A ladder of bounds on the lowest ¹A₁ level of two electrons on four charges 1/3 (regular tetrahedron, R = 5 bohr)

Two electrons move in the continuum around fixed point charges: X(1), X(2), X(3) and X(4) form a regular tetrahedron of edge R, where R = 5. In atomic units Ĥ = h₁ + h₂ + 1/r₁₂, with h = −∇²/2 − (1/3)/r_X(1) − (1/3)/r_X(2) − (1/3)/r_X(3) − (1/3)/r_X(4). Energies omit the Coulomb energy among the centres, 6·(1/9)/5 ≈ 0.133. The point group is Td, with X(1) at (1.77, 1.77, 1.77), X(2) at (−1.77, −1.77, 1.77), X(3) at (1.77, −1.77, −1.77) and X(4) at (−1.77, 1.77, −1.77). In the sector ¹A₁ (totally symmetric), the levels are E₀ ≤ E₁ ≤ …, with each multiplet counted once. Enclose E₀.

Bounds are rounded outwards (lower ones and ρ down, upper ones up). Percentage gaps come from the printed numbers.

The simplest bound unites the centres. With the hydrogen-like g_A = −∇²/2 − (4/3)/r_A, h = (1/4)g_X(1) + (1/4)g_X(2) + (1/4)g_X(3) + (1/4)g_X(4), so dropping the repulsion and filling each g's shells gives at least −16/9 for singlets (1s²). The states of h below −0.046 are counted by the eigenvalues above 1 of its Birman–Schwinger kernel. Expanding that in 1540 Sturmians, with a bound on the rest, shows that eigenvalue number 30 is at most 0.933, so there are only 29: 4×a₁ + 6×t₂ + 2×e + t₁. Gaussian orbitals |i⟩ approximate those, and 2×a₁ + 2×t₂ + e more allow for correlation. Bounds on their residuals prove h ≥ Σ eᵢ|i⟩⟨i| − 0.046(1 − P), where P projects on all 39. These are the main ones used below, with their radius about the centre of charge and their e:

orbital | √⟨r²⟩ | e
1a₁ | 3.64 | −0.2951
1t₂ | 5.17 | −0.1863
2a₁ | 8.71 | −0.1215
3a₁ | 16 | −0.0654
4a₁ | 14 | −0.0565

¹A₁ has 6·7/2 (a₁⊗a₁) + 8·9/2 (t₂⊗t₂) + 3·4/2 (e⊗e) + 1·2/2 (t₁⊗t₁) = 64 configurations. Without repulsion a configuration has its bare energy, the sum of its e. A state with an electron outside P is only known to lie above −0.2951 − 0.046 = −0.3411, a ceiling on every bound from these orbitals. Bazley's projection restores part of the repulsion: by Cauchy–Schwarz, 1/r₁₂ is at least the operator that is (Q r₁₂ Q)⁻¹ on a set Q of configurations and 0 elsewhere, so that replacement lowers every level.

Alone in Q, a configuration is lifted by 1/⟨r₁₂⟩, which is less than its true ⟨1/r₁₂⟩, while the others stay at their bare energies. The lowest few are:

sector | configuration | bare | ⟨r₁₂⟩ | bare + 1/⟨r₁₂⟩ | ⟨1/r₁₂⟩
¹A₁ | (1a₁)² | −0.2951 − 0.2951 = −0.5902 | 4.727 | −0.38 | 0.271
¹A₁ | 1a₁ 2a₁ | −0.2951 − 0.1215 = −0.4166 | 8.671 | −0.30 | 0.160
¹A₁ | (1t₂)² | −0.1863 − 0.1863 = −0.3726 | 6.271 | −0.21 | 0.238
¹A₁ | 1a₁ 3a₁ | −0.2951 − 0.0654 = −0.3605 | 15.54 | −0.30 | 0.0893
¹A₁ | 1a₁ 4a₁ | −0.2951 − 0.0565 = −0.3516 | 13.70 | −0.28 | 0.0850

With Q made of all configurations of the lowest orbitals (26 s in all), each sector's first two levels are bounded as follows:

orbitals | size of Q in ¹A₁ | E₀ ≥ | E₁ ≥
1 | 1 | −0.4166 | −0.3787
4 | 2 | −0.4166 | −0.3783
5 | 4 | −0.3814 | −0.3605
8 | 6 | −0.3813 | −0.3605
13 | 10 | −0.3812 | −0.3605
18 | 21 | −0.3811 | ceiling
29 | 35 | −0.3810 | ceiling
33 | 47 | −0.3804 | ceiling
39 | 64 | −0.3800 | ceiling

For a normalized ψ of K symmetrized correlated Gaussians, λ = ⟨Ĥ⟩ is an upper bound and r = (Ĥ − λ)ψ is the residual. If λ < ρ ≤ E₁, then (Ĥ − E₀)(Ĥ − ρ) ≥ 0, which gives Temple's E₀ ≥ λ − ‖r‖²/(ρ − λ). Even with half its kinetic energy, h is certified to stay above −0.37. So with T the electrons' kinetic energy and any s > 0, Ĥ + c ≥ (T + s)/2 for c = 0.74 + s/2. Dividing the product by Ĥ + c discounts the residual's short wavelengths, and gives the weighted bound E₀ ≥ λ − μ(ρ + c)/(ρ − λ) for a certified μ ≥ 2⟨r|(T + s)⁻¹|r⟩. Both norms are rounded up far enough to cover the rounding of λ.

¹A₁ has ρ = −0.342, s = 0.2 and c = 0.84:

K | λ | ‖r‖² | μ | Temple's bound | weighted bound | seconds
1 | −0.366 | 0.0188 | 0.0256 | −1.150 | −0.898 | 0.1
2 | −0.3739 | 0.0145 | 0.0116 | −0.829 | −0.5550 | 0.3
4 | −0.3776 | 0.00742 | 0.00221 | −0.587 | −0.4086 | 0.8
8 | −0.37851 | 0.00348 | 0.000361 | −0.4739 | −0.38344 | 1.9
16 | −0.378636 | 0.00149 | 4.31×10⁻⁵ | −0.4194 | −0.379222 | 5.7
32 | −0.3786515 | 0.000592 | 4.41×10⁻⁶ | −0.3949 | −0.3787115 | 16
64 | −0.37865304 | 0.000231 | 3.67×10⁻⁷ | −0.38496 | −0.37865803 | 60

In the last row ρ − λ = 0.03665304, so the weighted bound subtracts 3.67×10⁻⁷·0.498/0.03665304 ≤ 0.00000499.

Here are the lower bounds together. In brackets is each one's gap to the best upper bound, relative to the ionization energy (the ion's ground energy, from a separate trial function, less this level's upper bound: −0.295 + 0.378 = 0.083 for ¹A₁).

method | ¹A₁
united centres | −1.778 (1686%)
bare | −0.5902 (255%)
Bazley, one configuration | −0.4166 (46%)
Bazley, 39 orbitals | −0.3800 (1.6%)
Temple | −0.38496 (7.6%)
weighted | −0.37865803 (0.0060%)
E₀ ∈ | [−0.37865803, −0.37865304]

Adding at most 0.134 for the centres puts ¹A₁ below −0.244, at least 0.132 below separated centres with one 1s electron on a charge 1/3 and one 1s electron on another charge 1/3 (−1/18 − 1/18 = −1/9), which is not the only way to break up. The last trial functions have these means, which are not bounds (Σ runs over the electrons, and equivalent centres are averaged):

state | kinetic energy | r₁₂ | 1/r₁₂ | Σ1/r_X(1)
¹A₁ | 0.137 | 6.99 | 0.168 | 0.513